Bottom of the lowest band, from local energies, in a base-centred monoclinic lattice with space group Cc

A particle in the infinite continuum has H = −∇² + V, where

V = 0.4 C₁ − 0.3 C₂ − 0.2 C₃
C₁ = cos x cos y
C₂ = sin(x − z) sin y
C₃ = sin 2x

The coordinates are the phases bᵢ·r of the conventional cell's reciprocal basis, so ∇² = ∂x² + 0.5∂x∂z + 1.25∂y² + 1.5∂z², with energies in units of ħ²b₁²/2m. Reciprocal vectors G = (h, j, l) have integer entries with h + j even, and |G|² = h² + 0.5hl + 1.25j² + 1.5l². Bound the least energy E₀, which is measured from V's mean.

Bounds are rounded outwards (lower ones down, upper ones up). Percentages come from the printed numbers.

Term by term V ≥ −(0.4×1 + 0.3×1 + 0.2×1) = −0.9, and subdividing the cell proves V ≥ v = −0.633. To improve on E₀ ≥ −0.633, write H = (∇ + ∇S)†·(∇ + ∇S) + ε, with S real and periodic. Here ε = V + ∇²S − |∇S|² is the local energy of exp(−S). The first term is nonnegative and annihilates exp(−S), so min ε ≤ E₀ ≤ max ε (Barta).

Build S from C₁, C₂ and C₃. Each symmetrized wave C below has −∇²C = tC, so its coefficient in ∇Cᵢ·∇Cⱼ is that in CᵢCⱼ times (tᵢ + tⱼ − t)/2.

wave | t | size at most
C₁ | 2.25 | 1
C₂ | 3.25 | 1
C₃ | 4 | 1
C₄ = sin x cos y | 2.25 | 1
C₅ = cos 2x | 4 | 1
C₆ = cos(x + z) sin y | 4.25 | 1
C₇ = cos 2y | 5 | 1
C₈ = sin 2y sin z | 6.5 | 1
C₉ = cos(2x − 2z) | 8 | 1
C₁₀ = cos 2x cos 2y | 9 | 1
C₁₁ = sin(2x − z) sin 2y | 9.5 | 1
C₁₂ = sin 3x cos y | 10.25 | 1
C₁₃ = cos(3x − z) sin y | 10.25 | 1
C₁₄ = cos(2x − 2z) cos 2y | 13 | 1
C₁₅ = cos 4x | 16 | 1

C₁² = 1/4 + (1/4) C₅ + (1/4) C₇ + (1/4) C₁₀, so |∇C₁|² = 9/16 + (1/16) C₅ − (1/16) C₇ − (9/16) C₁₀
C₁C₂ = −(1/4) C₈ + (1/4) C₁₁, so ∇C₁·∇C₂ = (1/8) C₈ − (1/2) C₁₁
C₁C₃ = (1/2) C₄ + (1/2) C₁₂, so ∇C₁·∇C₃ = C₄ − C₁₂
C₂² = 1/4 − (1/4) C₇ − (1/4) C₉ + (1/4) C₁₄, so |∇C₂|² = 13/16 − (3/16) C₇ + (3/16) C₉ − (13/16) C₁₄
C₂C₃ = (1/2) C₆ − (1/2) C₁₃, so ∇C₂·∇C₃ = (3/4) C₆ + (3/4) C₁₃
C₃² = 1/2 − (1/2) C₁₅, so |∇C₃|² = 2 + 2 C₁₅

For S = s₁C₁ + s₂C₂ + s₃C₃, ε has mean −0.5625 s₁² − 0.8125 s₂² − 2 s₃², and its terms include C₁ times 0.4 − 2.25 s₁, C₂ times −0.3 − 3.25 s₂ and C₃ times −0.2 − 4 s₃.

The coefficients 8/45, −6/65 and −0.05 would make ∇²S cancel V. Tuned for a term-by-term estimate, S = 0.18 C₁ − 0.092 C₂ − 0.05 C₃ gives
ε = −0.030102 − 0.005 C₁ − 0.001 C₂ + 0.018 C₄ − 0.002025 C₅ − 0.0069 C₆ + 0.003612 C₇ + 0.00414 C₈ − 0.001587 C₉ + 0.018225 C₁₀ − 0.01656 C₁₁ − 0.018 C₁₂ − 0.0069 C₁₃ + 0.006877 C₁₄ − 0.005 C₁₅.
The waves add up to at most 0.11383 in size, so E₀ ≥ −0.1440.

Tuned for the true minimum, S = 0.16 C₁ − 0.089 C₂ − 0.05 C₃ gives
ε = −0.0258358125 + 0.04 C₁ − 0.01075 C₂ + 0.016 C₄ − 0.0016 C₅ − 0.006675 C₆ + 0.0030851875 C₇ + 0.00356 C₈ − 0.0014851875 C₉ + 0.0144 C₁₀ − 0.01424 C₁₁ − 0.016 C₁₂ − 0.006675 C₁₃ + 0.0064358125 C₁₄ − 0.005 C₁₅.
At (π/2, π, 0), ε ≈ −0.0775, and subdivision proves −0.0807 ≤ ε ≤ 0.038 everywhere.

Since min ε is concave in S, it can be maximized numerically, and then proved by subdivision. The listed waves join S in order of their terms' sizes in the last ε above. The shortfall is measured from the upper end of −0.0295918 ≤ E₀ ≤ −0.0295917, which Ritz's method and a Schur complement give in 484 fully symmetric functions (the ground state is positive, so it has that symmetry).

waves in S | rounded coefficients of C₁, C₂, C₃ | E₀ ≥ | relative shortfall | time
C₁, C₂ and C₃ | 0.16, −0.089, −0.050 | −0.0805 | 172% | 76 ms
+ C₄, C₁₂ | 0.17, −0.088, −0.048 | −0.0755 | 155% | 0.2 s
+ C₆, C₁₀, C₁₁ | 0.17, −0.091, −0.050 | −0.0463 | 56% | 0.2 s
+ C₅, C₇, C₈, C₉, C₁₃, C₁₄, C₁₅ | 0.18, −0.092, −0.050 | −0.0326 | 10% | 2.1 s
+ 15 more from the previous row's ε | 0.18, −0.092, −0.050 | −0.0315 | 6.4% | 3.5 s

Second-order perturbation theory gives −0.4²×(1/4)/2.25 − 0.3²×(1/4)/3.25 − 0.2²×(1/2)/4 ≈ −0.02970, which is provably too low, by about 0.37% of |E₀|.

Scale V by λ, and compare the first row's bound and relative shortfall with those of the Schur complement on the 7 functions of least t, which lowers λV among the rest to a floor proved afresh for each λ. Barta's bounds use the unrounded coefficients.

λ | E₀ at most | floor of λV | rounded coefficients in S | Barta | Schur
0.25 | −0.0018558758 | −0.159 | 0.044, −0.023, −0.013 | −0.00543 (193%) | −0.0018558852 (0.00051%)
1 | −0.0295917 | −0.633 | 0.16, −0.089, −0.050 | −0.0805 (172%) | −0.0296017 (0.034%)
4 | −0.449 | −2.54 | 0.43, −0.29, −0.16 | −0.866 (93%) | −0.460 (2.4%)
16 | −4.65 | −10.2 | 0.92, −0.75, −0.43 | −5.98 (29%) | −7.02 (51%)

Barta's bound is the higher only at λ = 16.